Charge transfer with three strictly correlated electrons on 8 sites of a simple cubic lattice

A finite lattice model has three electrons, at most one per site. The sites are A (0,0,0), B (1,0,0), C (3,0,0), D (3,0,1), E (4,0,1), F (4,1,1), G (3,0,2), H (4,0,2). The Coulomb pair energy 60/r is rounded to w = 60, 42, 35, 30, 27, 21, 20, 19, 18, 17, 15, 14, 13 at squared distances r² = 1, 2, 3, 4, 5, 8, 9, 10, 11, 13, 17, 18, 20. For 0 ≤ x ≤ 0.6 the mean occupations are ρ = A x, B x, C 0.3, D 0.4, E 0.6 − x, F 0.4, G 0.5, H 0.8 − x. A plan is a mixture of configurations (lists of occupied sites) with these means, and V(x) is the least mean repulsion of any plan.

The pair energies are
   B  C  D  E  F  G  H
A 60 20 19 15 14 17 13
B    30 27 19 18 21 17
C       60 42 35 30 27
D          60 42 60 42
E             60 42 60
F                35 42
G                   60

Lower bounds. For a potential u on the sites, let c be the least of repulsion minus summed u over the 56 configurations. Averaging over a plan gives V(x) ≥ c + Σ u_i ρ_i(x), a line of slope u_A + u_B − u_E − u_H. Each u below is optimal at the stated x, and a configuration that attains c is in brackets.
1. At x = 0, u = (0, 8, 41, 72, 86, 52, 74, 89) has c = 74 − 161 = −87 (ADH) and Σuρ = 221.7 − 167x, so V ≥ 134.7 − 167x.
2. At x = 0.6, u = (20, 32, 6, 20, 8, 1, 7, 0) has c = 106 − 72 = 34 (ABD) and Σuρ = 18.5 + 44x, so V ≥ 52.5 + 44x.
3. Lines 1 and 2 cross at x ≈ 0.39, where u = (0, 12, 38, 52, 51, 43, 39, 42) has c = 60 − 80 = −20 (ACH) and Σuρ = 133.1 − 81x, so V ≥ 113.1 − 81x.
4. Lines 1 and 3 cross at x ≈ 0.25, where u = (0, 8, 40, 62, 66, 52, 65, 69) has c = 74 − 131 = −57 (ADH) and Σuρ = 184.9 − 127x, so V ≥ 127.9 − 127x.
5. Lines 2 and 3 cross at x ≈ 0.48, where u = (0, 12, 38, 52, 41, 33, 39, 32) has c = 67 − 77 = −10 (ACG) and Σuρ = 115.1 − 61x, so V ≥ 105.1 − 61x.
6. Lines 1 and 4 cross at x = 0.17, where u = (0, 8, 40, 62, 76, 52, 65, 79) has c = 74 − 141 = −67 (ADH) and Σuρ = 198.9 − 147x, so V ≥ 131.9 − 147x.
7. Lines 3 and 4 cross at x ≈ 0.32, where u = (0, 12, 39, 61, 61, 52, 47, 51) has c = 75 − 113 = −38 (ADF) and Σuρ = 157.8 − 100x, so V ≥ 119.8 − 100x.
8. Lines 2 and 5 cross at x ≈ 0.50, where u = (19, 31, 6, 20, 9, 1, 7, 0) has c = 94 − 59 = 35 (ABE) and Σuρ = 19.1 + 41x, so V ≥ 54.1 + 41x.
9. Lines 1 and 6 cross at x = 0.14, where u = (0, 8, 40, 63, 85, 60, 74, 88) has c = 74 − 159 = −85 (AEG) and Σuρ = 219.6 − 165x, so V ≥ 134.6 − 165x.
10. Lines 3 and 7 cross at x ≈ 0.35, where u = (0, 12, 39, 53, 53, 44, 39, 43) has c = 60 − 82 = −22 (ACH) and Σuρ = 136.2 − 84x, so V ≥ 114.2 − 84x.

Upper bounds. At both ends, and wherever the highest line changes, a plan attains it:
x = 0: 0.4 DFH + 0.3 EGH + 0.2 CEG + 0.1 CEH costs 0.4·126 + 0.3·162 + 0.2·114 + 0.1·129 = 134.7.
Lines 1 and 9, x = 0.1/2 = 0.05: 0.4 DFH + 0.25 CEG + 0.2 EGH + 0.05 AEH + 0.05 BEH + 0.05 CGH costs 0.4·126 + 0.25·114 + 0.2·162 + 0.05·88 + 0.05·96 + 0.05·117 = 126.35.
Lines 9 and 6, x = 2.7/18 = 0.15: 0.4 DFH + 0.15 BEG + 0.15 CEG + 0.15 CGH + 0.1 AEH + 0.05 AEG costs 0.4·126 + 0.15·82 + 0.15·114 + 0.15·117 + 0.1·88 + 0.05·74 = 109.85.
Lines 6 and 4, x = 4/20 = 0.2: 0.3 DFH + 0.2 BEG + 0.1 ADH + 0.1 AEG + 0.1 CEG + 0.1 CFH + 0.1 CGH costs 0.3·126 + 0.2·82 + 0.1·74 + 0.1·74 + 0.1·114 + 0.1·104 + 0.1·117 = 102.5.
Lines 4 and 7, x = 8.1/27 = 0.3: 0.3 ADH + 0.3 BEG + 0.2 CFG + 0.1 CFH + 0.1 DFH costs 0.3·74 + 0.3·82 + 0.2·100 + 0.1·104 + 0.1·126 = 89.8.
Lines 7 and 10, x = 5.6/16 = 0.35: 0.35 ADH + 0.25 BEG + 0.25 CFG + 0.05 BDF + 0.05 BFH + 0.05 CFH costs 0.35·74 + 0.25·82 + 0.25·100 + 0.05·87 + 0.05·77 + 0.05·104 = 84.8.
Lines 10 and 3, x = 1.1/3 = 11/30: 1/3 ADH + 4/15 CFG + 7/30 BEG + 1/15 BDF + 1/15 BFH + 1/30 ACH costs (1/3)·74 + (4/15)·100 + (7/30)·82 + (1/15)·87 + (1/15)·77 + (1/30)·60 = 83.4.
Lines 3 and 5, x = 8/20 = 0.4: 0.3 ADH + 0.2 BEG + 0.2 CFG + 0.1 ACH + 0.1 BDF + 0.1 BFG costs 0.3·74 + 0.2·82 + 0.2·100 + 0.1·60 + 0.1·87 + 0.1·74 = 80.7.
Lines 5 and 8, x = 51/102 = 0.5: 0.2 ACG + 0.2 ADH + 0.2 BDF + 0.2 BFG + 0.1 ACH + 0.1 BEG costs 0.2·67 + 0.2·74 + 0.2·87 + 0.2·74 + 0.1·60 + 0.1·82 = 74.6.
Lines 8 and 2, x = 1.6/3 = 8/15: 4/15 ACG + 7/30 BFG + 1/6 ADH + 1/6 BDF + 1/15 ABE + 1/15 BDH + 1/30 ACH costs (4/15)·67 + (7/30)·74 + (1/6)·74 + (1/6)·87 + (1/15)·94 + (1/15)·86 + (1/30)·60 = 2279/30.
x = 0.6: 0.3 BFG + 0.2 ABD + 0.2 ACG + 0.1 ACH + 0.1 ADH + 0.1 BDF costs 0.3·74 + 0.2·106 + 0.2·67 + 0.1·60 + 0.1·74 + 0.1·87 = 78.9.
Mixing neighbouring plans attains it in between, so V is exact throughout. Its greatest sag below its end-to-end chord is 17.35, and relative to that the largest gap was 69% with 2 lines, 19% with 3, 9.8% with 4, 3.5% with 5, 3.4% with 6, 1.0% with 7 or 8 and 0.24% with 9.

At a kink two potentials are optimal, so their difference stops a combination of counts n from fluctuating:
x | slope | in every optimal plan
0.05 | −167 → −165 | 9n(F) + n(ABG) − 8n(D) = 1, and also n(ABDG) = 1
0.15 | −165 → −147 | 9n(ABC) + 8n(D) + n(F) = 9, and also n(ABCD) = 1
0.2 | −147 → −127 | n(EH) = 1
0.3 | −127 → −100 | 22n(B) + 18n(AF) + 17n(CD) + 13n(E) = 35, and also n(GH) = 1
0.35 | −100 → −84 | n(ABC) = 1
11/30 | −84 → −81 | n(ABG) − n(E) = 1
0.4 | −81 → −61 | n(EFH) = 1
0.5 | −61 → 41 | n(AB) = 1
8/15 | 41 → 44 | n(AB) − n(E) = 1
For any bias b between −61 and 41, V(x) − bx is least at x = 0.5.